Five s and d bosons between the U(5) and SU(3) limits: the lowest L = 0 level

In the interacting boson model of a nucleus, five bosons occupy one s and five d states. With n_d the number of d bosons, d̃_m = (−1)^m d_(−m) and T_k = [d† × d̃] coupled to rank k,
H = 25 n_d − Q·Q, Q = d†s + s†d̃ − (√7/2) T₂,
in units of the quadrupole strength. Bound E, the lowest energy with angular momentum L = 0.

After allowing for any numerical error, bounds are rounded outwards (lower ones down, upper ones up), and gaps come from the printed numbers. In the pair matrices, diagonal elements are rounded down, and the others away from zero.

Q is a generator of SU(3), and Q·Q = C/2 − 3L(L + 1)/8, with the Casimir C = λ² + μ² + λμ + 3λ + 3μ. So at L = 0, H = f − 0.5 C, with f = 25 n_d, and E is at least the sum of the parts' minima. Here f ≥ 0. With C ≤ 10·13 (at λ = 10, μ = 0), E ≥ 0 − 65 ≥ −65.00.

H is also a sum over 10 pairs, once one-body terms are shared among 4 partners. On the pair states (s², d²) of spin 0, (sd, d²) of spin 2 and d² of spin 4, the pair Hamiltonian, rounded so that its lowest eigenvalues can only fall, is [−2.5, −4.4722; −4.4722, 7.625], [2.3125, 3.7417; 3.7417, 11.875] and 10.125, with lowest eigenvalues ≥ −4.1925, 1.0224 and 10.125. So E ≥ 10·(−4.1925) ≥ −41.93. Fixing ⟨L·L⟩ = 0 gives −34.05. That optimum is no state, since its unrounded moments give ⟨T₃·T₃⟩ ≈ −0.52.

Squares of one-body operators can't be negative, so they can be subtracted from H first, as can any multiple of L·L, which vanishes in this sector. The best choice, rounded, is O₁†·O₁ + 1.071 L·L, with O₁ = −0.31 d†s + 1.53 s†d̃ + 0.33 (√7/2) T₂. The pair matrices become [−2.7403, −2.3511; −2.3511, 15.6171], [−2.484, 2.9885; 2.9885, 13.9039] and −3.0307, with lowest eigenvalues ≥ −3.0367, −3.012 and −3.0307. So E ≥ 10·(−3.0367) ≥ −30.37. Unrounded, the bound is −30.35. Reoptimized, it falls to −31.96 without the squares of rank 2, while any other one kind can be left out to these digits.

The lowest L = 0 states of the three symmetry limits, and diagonalization (30 states), give upper bounds. The relaxations' moments are uncertified.
source | bound on E | ⟨n_d⟩ | ⟨n_d²⟩ | ⟨Q·Q⟩
U(5) vibrator | ≤ −24.99 | 0 | 0 | 25.00
O(6) γ-soft rotor | ≤ −9.66 | 1.67 | 4.33 | 51.33
SU(3) rotor | ≤ 9.08 | 2.96 | 10.16 | 65.00
diagonalization | ≤ −30.20 | 0.27 | 0.58 | 36.91
with squares (40 ms) | ≥ −30.35 | 0.29 | 0.64 | 37.53
pairs and L·L (20 ms) | ≥ −34.05 | 0.35 | 1.73 | 42.71
So −30.35 ≤ E ≤ −30.20, with the lower bound from the unrounded squares, which aren't printed. Relative to the quadrupole energy 36.91, the gaps are 94% for the separate Casimirs, 10% for pairs with ⟨L·L⟩ fixed and 0.41% with squares.

Two lower bounds and the upper bound, for even L up to 8:
L | Casimirs | with squares | E ≤
0 | −65.00 | −30.35 | −30.20
2 | −37.75 | −23.84 | −12.64
4 | −7.50 | −8.46 | 9.12
6 | 25.75 | 17.61 | 35.43
8 | 62.00 | 54.51 | 66.19
E(2) − E(0) lies between 6.36 and 17.71, and the ratio [E(4) − E(0)]/[E(2) − E(0)] between 1.29 and 6.19.